Stark shift of FSCl at 30 kV/cm

Treat FSCl as a rigid rotor with principal axes a, b and c, ignoring nuclear spin. Its calculated dipole (B3LYP/def2-TZVPPD) is 0.26 D along the a axis and 0.82 D along the b axis. With no angular momentum about the field, a state is a function of the field's direction n = (x, y, z) in the frame (a, b, c). In GHz, with its rounded rotational constants, a coupling of 0.5034 per D·kV/cm and L = −i n×∇ on the unit sphere,

H = 21.9 L_x² + 4.57 L_y² + 3.78 L_z² − 3.9x − 12.4y.

Bound its lowest eigenvalue E, and how well 30 kV/cm orients the dipole. All claims are about this model, not about experiment.

Bounds, including derived ones and any figure marked "at least", are rounded outwards (lower ones down, upper ones up), and the field term's minimum is rounded down. Gaps and percentages come from the printed bounds.

The field term alone gives E ≥ −12.9989. To use the kinetic energy, take Barta's bound E ≥ min Hψ/ψ with ψ = exp(k·n). The linear part of this local energy is (8.35k_x − 3.9)x + (25.68k_y − 12.4)y, when k_z = 0, and the rest is −21.9(n×k)_x² − 4.57(n×k)_y² − 3.78(n×k)_z². Cancelling the linear part, with k ≈ (0.467, 0.483, 0), proves E ≥ −6.11. The better choice k = (0.3, 0.37, 0) has

Hψ/ψ ≈ −1.395x − 2.898y − 0.517x² + 0.839xy − 0.34y² − 3.409z².

Add 3.41(x² + y² + z² − 1), which is zero, and complete the squares:

2.893(x + 0.1451y − 0.2411)² + 3.009(y − 0.448)² + 0.00059z² − 4.182.

Done in exact fractions, this gives E ≥ −4.19.

From above, k = (0.4, 0.45, 0) has |⟨n⟩| = coth 2|k| − 1/(2|k|) = 0.367266, with |k| = 0.602080, and energy (0.367266/0.602080)(4.175·0.4² + 12.84·0.45² − 3.9·0.4 − 12.4·0.45). Hence E ≤ −2.361.

For a convergent ladder, keep the spherical harmonics up to J, and within the rest replace the field term by its minimum, about −12.9989. That lowers H and leaves only shell J + 1 coupled; higher shells lie above 3.78(J + 2)(J + 3) − 12.9989. At J = 0 the coupled levels solve E = −3.9²/[3(−4.65 − E)] − 12.4²/[3(12.68 − E)], the rest of shell 1 lies at 13.47, and the bound is the least of all these.

J | lower | Ritz (upper) | gap/|E| | time
0 | −6.2 | 0 | 260% | 3 ms
1 | −2.43 | −2.30 | 5.4% | 4 ms
2 | −2.3891 | −2.3879 | 0.050% | 5 ms
3 | −2.3888195 | −2.3888141 | 0.00023% | 7 ms
4 | −2.3888189 | −2.3888188 | 4.2×10⁻⁶% | 6 ms

So the exponentials miss E by 75% from below and 1.2% from above, and the ladder passes them at J = 1 and J = 2. Second-order perturbation theory, −(3.9²/8.35 + 12.4²/25.68)/3 = −2.603, is too low by at least 0.21. Harmonic libration about the field, with quanta 9.913 and 23.00, gives half their sum less 12.9989, or 3.458, too high by at least 5.8. Taken alone, the dipole along a gives [−0.57816, −0.57815] and the dipole along b gives [−1.9078, −1.9077]; their sum is too low by at least 0.097.

E is concave in the field, and its slope against the relative field is −√(3.9² + 12.4²)⟨cos⟩, for the angle between dipole and field. At 29.7 and 30.3 kV/cm it is at least −2.3447 and −2.43327, against at most −2.38881 midway. So (−2.3447 + 2.38881)/0.01 ≤ √(3.9² + 12.4²)⟨cos⟩ ≤ (−2.38881 + 2.43327)/0.01, and for FSCl ⟨cos⟩ lies in [0.3393, 0.3421]. The last Ritz state has ⟨n⟩ = (0.239, 0.282, 0), uncertified, for a dipole along (0.3, 0.954, 0). The next eigenvalue of this H, 8.35 above E without a field, lies in [7.643692, 7.643693] by the last row's matrices, which is 10.0325 to 10.0326 above it.

Gaps and ratios use the printed bounds unless stated. Intermediate decimals and uncertified values are each rounded from full precision, but the libration estimate uses the printed ones. The comparisons with E use the table's best bounds, which are tighter than the worked exponentials'.